Which importance score picks the best cubic operators

Example 1: H₇⁻ on a triangular lattice with spacing 1.20 Å (singlet), in 6-311G

H₇⁻, on the sites (0,2), (1,0), (1,1), (1,2), (1,3), (2,2), (3,2) of a triangular lattice (axes at 60°) with spacing 1.20 Å. Its nuclei are fixed at these points, in Å:
H1 0 −1.039 0.943
H2 0 −2.078 −0.857
H3 0 −1.039 −0.257
H4 0 0 0.343
H5 0 1.039 0.943
H6 0 1.039 −0.257
H7 0 2.078 −0.857
We keep all 8 electrons in 21 localized RHF/6-311G orbitals. Filled in Hartree–Fock: 1 = σ(H1–H3–H4), 2 = σ(H2–H3), 3 = σ(H4–H5–H6), 4 = σ(H6–H7). Empty: 5 = σ*(H1–H3–H2), 6 = σ*(H1–H4–H5), 7 = σ*(H5–H6–H7). Outer (empty, and beyond the valence shells): 8–9 = s, s′ on H1; 10–11 = s, s′ on H2; 12–13 = s, s′ on H3; 14–15 = s, s′ on H4; 16–17 = s, s′ on H5; 18–19 = s, s′ on H6; 20–21 = s, s′ on H7.

H is the Hamiltonian in these orbitals, defined by its integrals rounded to doubles, and E₀ is its lowest singlet energy, in this finite basis and not the continuum. Energies are in millihartree, measured from the Hartree–Fock energy, rounded to −3.61810 hartree. Hartree–Fock means the solution that our iterations reach, which need not be the lowest. Bounds are proved, rounding errors included, and other numbers are only computed. The bounds are rounded outwards, and the windows between them come from the printed numbers. A solve can stop short of its optimum, usually by under 0.1 millihartree, so two solves of the same program can differ slightly.

A lower bound L comes from a semidefinite program that writes H − L as a sum of squares, plus terms that vanish at this electron number and spin. The P, Q and G conditions supply the squares O†O in which O is a sum of terms a_p a_q (P), of terms a†_p a†_q (Q), or of terms a†_p a_q and a constant (G). The T2′ condition supplies (C + u)†(C + u) + (C + v)(C + v)†, whose three-body parts cancel. Here C is a sum of cubic terms a†_p a_q a_r, and u and v are sums of single annihilators. We use the doublet part of T2′, in which C has spin ½ and is a sum of terms E_pq a_r, where E_pq = a†_p↑ a_q↑ + a†_p↓ a_q↓. The dual program minimizes the energy over one- and two-electron density matrices that give the vanishing terms a zero mean and no allowed square a negative one. No real state need have these relaxed density matrices. A square's mean is a quadratic form in its coefficients, so each condition says that this form's matrix has no negative eigenvalue. To write it, we normal-order the terms with respect to Hartree–Fock, and count distinct products of spin-orbital operators as orthonormal.

An upper bound comes from a trial state, for which we try two or more choices of orbitals and starting point, suggested by a rough solve with T2′, and keep the most promising. Apart from the bound, we compute the state's second-order perturbation correction, from a random sample of its terms if there are too many to sum.

A selected-CI trial state of about 1.4 million determinants in natural orbitals gives E₀ ≤ −125.9, and second-order perturbation theory would lower its energy by less than 0.01. P, Q and G give E₀ ≥ −156.6, so the window between the bounds is 30.7 wide.

The whole T2′ matrix has rows for 21³ = 9261 index triples pqr. It gives E₀ ≥ −127.0, a window of 1.1. We now start from no triples, and add them in batches. In each round every score below proposes the remaining triples that it ranks highest, we solve with each proposal, and we keep the one that gains most. The batches' sizes are drawn at random, first as 2% to 4% of all triples and then as 45% to 90% of those that we have, and rounded to one figure. We stop once we have 97% of the whole matrix's gain, or when the next batch, before rounding, would take us past 70% of its triples. The triples pqr and prq go together, with the larger of their scores. We work out the scores with energies in hartree, and add 10⁻⁷ d_p d_q d_r to break ties. Here d_p is how far the trial state's occupation of p lies from Hartree–Fock's, and Γ_ps,qr = Σ_στ ⟨a†_pσ a†_sτ a_rτ a_qσ⟩ is the two-electron density matrix.
- median change: the median of d_p, d_q and d_r.
- product: d_p d_q d_r.
- occupied annihilators: how many of q and r are occupied in Hartree–Fock.
- relaxed Γ: the sum of Γ_ps,qr² over s in the present relaxed density matrices, for p and s different from q and r.
- discrepancy: the sum over s of the squared difference between the present relaxed Γ_ps,qr and the trial state's.
- eigenvectors: the squared coefficient of the triple in the ten lowest eigenvectors of the whole T2′ matrix at the present relaxed density matrices, each weighted by the size of its eigenvalue, and averaged over pqr and prq.
- weighted eigenvectors: the triple's diagonal element in the whole T2′ matrix at the present relaxed density matrices, times its squared coefficient in the ten lowest eigenvectors, each weighted by the size of its eigenvalue, and averaged over pqr and prq.

In order of the orbitals, d = 0.079, 0.075, 0.079, 0.075, 0.081, 0.090, 0.081, 0.006, 0.001, 0.010, 0.001, 0.005, 0.002, 0.003, 0.002, 0.006, 0.001, 0.005, 0.002, 0.010, 0.001.

Before trying a change, we find the lowest and the fifth-lowest eigenvalue of the enlarged T2′ matrix at the present relaxed density matrices, in thousandths. A negative eigenvalue is a violation, and any above −0.05 is shown as 0. For each proposal we also give its two highest triples, and its commonest patterns. A pattern such as e†ff says that p is an empty valence orbital and q and r are filled, and o is outer.

Round 1, with a batch of at most 200 triples.
score | highest triples | patterns | lowest eigenvalue | fifth
median change | (6,6,6) (6,7,6) | e†eo 44%, o†ee 22%, e†fe 16% | −7.0 | −2.3
product | (6,6,6) (6,7,6) | e†fe 33%, f†fe 24%, f†ee 18% | −15.5 | −11.7
occupied annihilators | (6,1,1) (6,3,1) | o†ff 44%, f†ff 32%, e†ff 24% | −14.1 | −2.6
relaxed Γ | (7,4,4) (5,2,2) | f†eo 22%, e†ff 21%, f†ee 17% | −13.1 | −3.8
discrepancy | (1,4,1) (3,3,2) | f†ff 26%, e†fe 22%, e†ff 20% | −17.0 | −11.9
eigenvectors | (2,2,2) (4,4,4) | f†fe 29%, e†fe 28%, f†ff 24% | −17.2 | −12.4
weighted eigenvectors | (4,7,7) (2,5,5) | e†ff 20%, f†ff 17%, f†ee 16% | −18.4 | −12.2
Gains (here and below, from the unrounded bounds), largest first: weighted eigenvectors 8.7, discrepancy 6.3, eigenvectors 5.8, relaxed Γ 5.5, occupied annihilators 4.6, product 4.5, median change 0.72.
The best proposal makes 199 triples and gives E₀ ≥ −147.9, a window of 22.0.

Round 2, with a batch of at most 100 triples.
score | highest triples | patterns | lowest eigenvalue | fifth
median change | (6,10,6) (10,6,6) | e†eo 57%, o†ee 26%, e†fe 14% | −3.4 | −0.8
product | (6,7,1) (7,6,1) | f†fe 46%, e†fe 42% | −5.8 | −2.5
occupied annihilators | (6,4,2) (7,1,1) | o†ff 62%, f†ff 30% | −3.6 | −1.8
relaxed Γ | (20,4,4) (10,2,2) | f†eo 42%, o†ff 28%, f†fe 12% | −6.1 | −3.0
discrepancy | (2,6,2) (4,6,4) | e†fe 28%, f†ff 24%, f†eo 16% | −5.2 | −2.3
eigenvectors | (4,6,3) (2,6,1) | f†fe 52%, f†ff 22%, e†fe 22% | −5.8 | −3.6
weighted eigenvectors | (7,3,2) (5,4,1) | f†fe 28%, f†eo 28%, f†ff 16% | −6.9 | −4.1
Gains, largest first: relaxed Γ 4.6, weighted eigenvectors 4.1, discrepancy 2.3, occupied annihilators 2.0, product 1.7, eigenvectors 1.6, median change 1.1.
The best proposal makes 299 triples and gives E₀ ≥ −143.3, a window of 17.4.

Round 3, with a batch of at most 300 triples.
score | highest triples | patterns | lowest eigenvalue | fifth
median change | (6,10,6) (10,6,6) | e†eo 59%, o†ee 29%, e†fe 11% | −4.7 | −1.6
product | (7,6,1) (5,6,3) | f†fe 19%, e†fo 12%, e†eo 12% | −6.4 | −3.5
occupied annihilators | (7,1,1) (5,3,3) | o†ff 65%, f†fe 13%, e†fe 11% | −6.2 | −3.4
relaxed Γ | (2,13,5) (13,2,2) | f†eo 41%, o†ff 28%, f†oo 15% | −6.5 | −2.8
discrepancy | (2,6,2) (4,6,4) | f†eo 21%, o†ff 18%, f†fe 17% | −6.9 | −3.1
eigenvectors | (1,7,3) (3,5,1) | f†fe 19%, e†fo 17%, f†ff 10% | −6.6 | −4.2
weighted eigenvectors | (5,5,4) (7,7,2) | f†eo 22%, f†fe 19%, o†ff 14% | −8.8 | −4.5
Gains, largest first: weighted eigenvectors 5.6, relaxed Γ 5.4, occupied annihilators 4.8, eigenvectors 4.5, discrepancy 4.1, product 2.5, median change 2.3.
The best proposal makes 599 triples and gives E₀ ≥ −137.7, a window of 11.8.

Round 4, with a batch of at most 300 triples.
score | highest triples | patterns | lowest eigenvalue | fifth
median change | (6,10,6) (10,6,6) | e†eo 66%, o†ee 32% | −1.0 | −0.6
product | (5,7,7) (7,5,5) | e†fo 20%, f†fo 19%, o†fe 19% | −1.3 | −0.9
occupied annihilators | (20,1,1) (10,3,3) | o†ff 51%, f†fo 18%, e†fo 15% | −2.0 | −0.8
relaxed Γ | (14,2,1) (14,4,3) | f†eo 44%, o†ff 28%, f†oo 23% | −2.7 | −1.0
discrepancy | (14,2,1) (14,4,3) | o†ff 25%, f†eo 23%, f†oo 17% | −2.1 | −1.2
eigenvectors | (20,20,3) (10,10,1) | o†fo 29%, e†fo 26%, o†eo 16% | −2.5 | −1.9
weighted eigenvectors | (10,10,1) (20,20,3) | f†eo 23%, e†fo 16%, o†ff 14% | −3.3 | −1.8
Gains, largest first: weighted eigenvectors 4.4, eigenvectors 3.8, relaxed Γ 3.4, discrepancy 2.8, occupied annihilators 2.5, median change 1.3, product 1.2.
The best proposal makes 899 triples and gives E₀ ≥ −133.3, a window of 7.4.

Round 5, with a batch of at most 800 triples.
score | highest triples | patterns | lowest eigenvalue | fifth
median change | (14,6,6) (6,15,6) | e†eo 28%, o†fe 18%, e†fo 17% | −1.4 | −0.7
product | (7,5,5) (5,7,4) | f†fo 24%, o†fe 22%, e†fo 19% | −1.3 | −0.9
occupied annihilators | (20,2,1) (10,4,3) | f†fo 34%, o†fe 28%, e†fo 25% | −1.3 | −1.0
relaxed Γ | (11,2,2) (21,4,4) | f†oo 33%, f†eo 18%, f†fo 16% | −1.6 | −1.0
discrepancy | (12,4,2) (18,4,2) | f†oo 26%, o†fe 18%, f†fo 16% | −1.6 | −1.2
eigenvectors | (18,18,3) (12,12,1) | o†fo 40%, o†eo 21%, e†fo 19% | −1.8 | −1.4
weighted eigenvectors | (3,18,3) (1,12,1) | f†fo 16%, f†eo 15%, e†eo 13% | −2.1 | −1.4
Gains, largest first: weighted eigenvectors 3.7, discrepancy 3.2, relaxed Γ 3.0, eigenvectors 3.0, occupied annihilators 2.9, median change 2.4, product 2.1.
The best proposal makes 1698 triples and gives E₀ ≥ −129.6, a window of 3.7.

Round 6, with a batch of at most 2000 triples.
score | highest triples | patterns | lowest eigenvalue | fifth
median change | (9,6,6) (17,6,6) | o†fo 20%, o†eo 15%, f†fo 14% | −0.6 | −0.4
product | (7,10,6) (6,10,2) | o†fo 20%, o†eo 17%, f†fo 14% | −0.7 | −0.5
occupied annihilators | (15,4,2) (19,2,1) | o†fo 63%, f†fo 14%, o†fe 11% | −0.8 | −0.5
relaxed Γ | (9,1,1) (17,3,3) | f†oo 31%, f†fo 13%, o†fo 12% | −0.6 | −0.5
discrepancy | (9,4,2) (17,4,2) | f†oo 29%, o†fo 16%, f†fo 13% | −0.8 | −0.5
eigenvectors | (14,8,1) (14,16,3) | o†fo 43%, o†eo 30%, o†oo 13% | −0.9 | −0.6
weighted eigenvectors | (15,5,5) (8,14,1) | o†fo 24%, f†oo 15%, o†eo 15% | −1.0 | −0.7
Gains, largest first: weighted eigenvectors 2.2, eigenvectors 1.9, occupied annihilators 1.7, relaxed Γ 1.7, discrepancy 1.7, product 1.6, median change 1.5.
The best proposal makes 3698 triples and gives E₀ ≥ −127.4, a window of 1.5.

So 40% of the triples gain 29.2 of the possible 29.6, or 99%.

Example 2: phosphorane, in 6-31G

The definitions and methods carry over from above, with every symbol now referring to this example.

Phosphorane (H₅P, SMILES [PH5]). Its nuclei are fixed at these points, in Å:
P 0 0 0
H2 0 1.487 0
H3 0 0 −1.383
H4 0 −1.487 0
H5 −1.198 0 0.692
H6 1.198 0 0.692
We keep 10 electrons in 18 localized RHF/6-31G orbitals, and freeze 10 core electrons. Filled in Hartree–Fock: 1 = σ(P–H2), 2 = σ(P–H3), 3 = σ(P–H4), 4 = σ(P–H5), 5 = σ(P–H6). Empty: 6 = σ*(H2–P–H4), 7 = σ*(P–H3), 8 = σ*(P–H5), 9 = σ*(P–H6). Outer (empty, and beyond the valence shells): 10–13 = s, px, py, pz on P; 14 = s on H2; 15 = s on H3; 16 = s on H4; 17 = s on H5; 18 = s on H6.

Energies are in millihartree, measured from the Hartree–Fock energy, rounded to −343.38815 hartree.

A selected-CI trial state of about 500,000 determinants in natural orbitals gives E₀ ≤ −112.8, and second-order perturbation theory would lower its energy by 0.03. P, Q and G give E₀ ≥ −146.6, so the window between the bounds is 33.8 wide.

The whole T2′ matrix has rows for 18³ = 5832 index triples pqr. It gives E₀ ≥ −113.7, a window of 0.9. We now start from no triples, and add them in batches.
- least change: the least of d_p, d_q and d_r.
- occupied indices: how many of p, q and r are occupied in Hartree–Fock.
- exchange: the exchange integral (pq|qp) times d_r.
- integrals: the sum of (pq|sr)² over s ≠ r.

In order of the orbitals, d = 0.035, 0.029, 0.035, 0.029, 0.029, 0.033, 0.031, 0.032, 0.032, 0.002, 0.004, 0.004, 0.004, 0.004, 0.003, 0.004, 0.003, 0.003.

Round 1, with a batch of at most 200 triples.
score | highest triples | patterns | lowest eigenvalue | fifth
least change | (1,1,1) (1,3,1) | e†fe 32%, e†ee 24%, f†fe 16% | −8.1 | −5.7
median change | (1,1,1) (1,3,1) | f†fo 36%, f†ff 22%, o†ff 18% | −5.4 | −0.9
occupied indices | (1,1,1) (1,3,1) | f†ff 63%, f†fe 25%, e†ff 12% | −6.0 | −1.3
exchange | (2,2,1) (2,3,2) | f†ff 22%, f†fe 20%, o†eo 20% | −2.9 | −1.0
integrals | (16,16,6) (14,14,6) | f†ff 15%, f†fe 14%, o†eo 11% | −4.5 | −1.0
discrepancy | (4,9,7) (5,8,7) | e†ff 44%, f†ee 34%, f†ff 15% | −14.9 | −8.4
weighted eigenvectors | (2,7,7) (5,9,9) | e†ff 42%, f†ee 31%, f†ff 10% | −15.9 | −10.3
Gains (here and below, from the unrounded bounds), largest first: weighted eigenvectors 6.6, discrepancy 4.4, least change 1.5, integrals 1.3, occupied indices 1.2, median change 1.1, exchange 0.49.
The best proposal makes 200 triples and gives E₀ ≥ −140.0, a window of 27.2.

Round 2, with a batch of at most 200 triples.
score | highest triples | patterns | lowest eigenvalue | fifth
least change | (3,1,1) (1,3,3) | e†fe 34%, f†fe 32%, e†ee 24% | −7.2 | −4.4
median change | (3,1,1) (1,6,1) | f†fo 36%, f†ff 19%, o†ff 18% | −4.1 | −2.2
occupied indices | (3,1,1) (1,3,3) | f†ff 52%, f†fe 42% | −5.2 | −3.3
exchange | (2,2,1) (2,3,2) | o†fo 25%, f†fe 20%, o†eo 20% | −5.0 | −3.4
integrals | (16,16,6) (14,14,6) | f†fe 20%, o†eo 11%, f†fo 10% | −4.4 | −3.0
discrepancy | (5,5,1) (5,5,3) | f†eo 34%, o†ff 20%, f†ff 18% | −6.0 | −3.9
weighted eigenvectors | (3,6,1) (1,6,3) | f†eo 29%, f†ff 16%, o†ff 16% | −7.6 | −5.1
Gains, largest first: weighted eigenvectors 8.4, discrepancy 6.6, exchange 5.7, integrals 5.0, occupied indices 4.2, least change 3.6, median change 3.4.
The best proposal makes 399 triples and gives E₀ ≥ −131.7, a window of 18.9.

Round 3, with a batch of at most 200 triples.
score | highest triples | patterns | lowest eigenvalue | fifth
least change | (1,8,1) (1,8,3) | e†fe 40%, f†fe 33%, e†ee 18% | −2.5 | −1.9
median change | (1,8,1) (1,9,1) | f†fo 36%, f†fe 20%, o†ff 17% | −1.8 | −1.3
occupied indices | (1,4,3) (3,4,1) | f†fe 63%, f†ff 36% | −2.6 | −1.5
exchange | (2,6,2) (4,6,4) | o†fo 40%, o†eo 36%, f†fe 15% | −2.3 | −1.6
integrals | (16,16,6) (14,14,6) | f†fo 17%, f†fe 15%, o†fo 11% | −2.2 | −1.4
discrepancy | (11,4,1) (11,4,3) | f†eo 33%, o†ff 22%, f†fe 14% | −2.6 | −2.0
weighted eigenvectors | (5,8,5) (5,7,5) | f†fe 30%, f†eo 26%, f†oo 14% | −4.3 | −2.4
Gains, largest first: weighted eigenvectors 5.1, discrepancy 4.0, exchange 3.3, integrals 3.2, least change 2.6, median change 2.4, occupied indices 2.1.
The best proposal makes 599 triples and gives E₀ ≥ −126.6, a window of 13.8.

Round 4, with a batch of at most 300 triples.
score | highest triples | patterns | lowest eigenvalue | fifth
least change | (6,8,1) (8,6,1) | e†fe 36%, f†fe 33%, f†ff 16% | −2.2 | −1.3
median change | (1,16,1) (1,14,1) | f†fo 24%, e†fe 13%, e†fo 12% | −1.7 | −1.2
occupied indices | (4,3,1) (5,3,1) | f†fe 38%, f†fo 29%, f†ff 19% | −1.8 | −1.1
exchange | (2,6,2) (4,6,4) | o†fo 30%, o†eo 24%, e†fe 10% | −1.3 | −1.0
integrals | (16,16,6) (14,14,6) | o†fo 19%, f†fo 18%, o†oo 16% | −1.3 | −0.8
discrepancy | (10,2,2) (2,10,10) | o†ff 38%, f†eo 36%, f†fo 12% | −2.0 | −1.3
weighted eigenvectors | (1,9,5) (3,9,5) | f†eo 33%, f†fe 19%, f†oo 13% | −3.0 | −1.9
Gains, largest first: weighted eigenvectors 4.4, discrepancy 4.4, integrals 2.9, exchange 2.8, median change 2.7, occupied indices 1.8, least change 1.5.
The best proposal makes 899 triples and gives E₀ ≥ −122.2, a window of 9.4.

Round 5, with a batch of at most 700 triples.
score | highest triples | patterns | lowest eigenvalue | fifth
least change | (6,8,8) (8,9,1) | f†fo 14%, e†fo 11%, o†fe 11% | −1.0 | −0.8
median change | (1,16,1) (1,14,1) | e†eo 23%, e†fo 15%, o†fe 15% | −1.2 | −0.8
occupied indices | (1,3,2) (3,2,1) | f†fo 64%, o†ff 22% | −1.1 | −0.6
exchange | (16,16,1) (14,14,1) | f†fo 17%, o†fo 15%, o†eo 15% | −1.4 | −0.9
integrals | (16,16,6) (14,14,6) | e†eo 15%, o†fo 15%, o†eo 14% | −1.6 | −1.1
discrepancy | (13,4,3) (13,4,1) | f†oo 31%, o†ff 21%, f†fo 21% | −1.5 | −1.1
weighted eigenvectors | (7,13,7) (2,13,2) | f†eo 14%, o†ff 14%, o†fe 13% | −2.3 | −1.5
Gains, largest first: weighted eigenvectors 5.7, integrals 4.2, discrepancy 4.2, exchange 4.0, occupied indices 3.1, median change 2.4, least change 2.2.
The best proposal makes 1599 triples and gives E₀ ≥ −116.5, a window of 3.7.

Round 6, with a batch of at most 800 triples.
score | highest triples | patterns | lowest eigenvalue | fifth
least change | (6,8,8) (6,9,8) | f†fo 16%, e†fo 11%, o†fe 11% | −0.5 | −0.3
median change | (1,17,1) (1,18,1) | e†eo 26%, e†fo 18%, o†fe 15% | −0.5 | −0.3
occupied indices | (1,5,4) (4,5,1) | f†fo 50%, o†fe 14%, e†fo 12% | −0.4 | −0.3
exchange | (14,14,1) (16,16,3) | o†fo 21%, o†oo 17%, o†eo 16% | −0.8 | −0.6
integrals | (17,17,8) (18,18,9) | o†oo 20%, o†eo 18%, o†fo 18% | −0.9 | −0.6
discrepancy | (10,2,2) (11,2,2) | f†oo 26%, f†fo 20%, o†fo 13% | −0.8 | −0.4
weighted eigenvectors | (11,7,7) (11,9,6) | o†fo 18%, f†fo 16%, o†eo 14% | −0.9 | −0.7
Gains, largest first: integrals 1.8, weighted eigenvectors 1.8, exchange 1.6, discrepancy 1.5, occupied indices 0.88, median change 0.85, least change 0.80.
The best proposal makes 2398 triples and gives E₀ ≥ −114.7, a window of 1.9.

Round 7, with a batch of at most 1000 triples.
score | highest triples | patterns | lowest eigenvalue | fifth
least change | (1,9,4) (4,9,1) | f†fo 17%, o†fo 14%, o†fe 10% | −0.4 | −0.2
median change | (3,16,1) (1,14,3) | f†fo 22%, o†fe 19%, e†fo 18% | −0.5 | −0.3
occupied indices | (1,5,4) (4,5,1) | f†fo 32%, o†fe 22%, e†fo 21% | −0.5 | −0.3
exchange | (3,16,1) (1,14,3) | o†fo 28%, o†eo 22% | −0.5 | −0.3
integrals | (7,10,6) (6,10,9) | f†fo 17%, o†fo 16%, e†fo 10% | −0.5 | −0.3
discrepancy | (17,5,2) (18,4,2) | f†oo 23%, o†fe 18%, f†fo 16% | −0.5 | −0.3
weighted eigenvectors | (11,7,7) (11,2,2) | f†fo 15%, f†oo 14%, e†fo 14% | −0.6 | −0.4
Gains, largest first: weighted eigenvectors 0.81, discrepancy 0.75, occupied indices 0.67, integrals 0.67, median change 0.63, exchange 0.61, least change 0.44.
The best proposal makes 3398 triples and gives E₀ ≥ −113.9, a window of 1.1.

So 58% of the triples gain 32.7 of the possible 32.9, or 99%.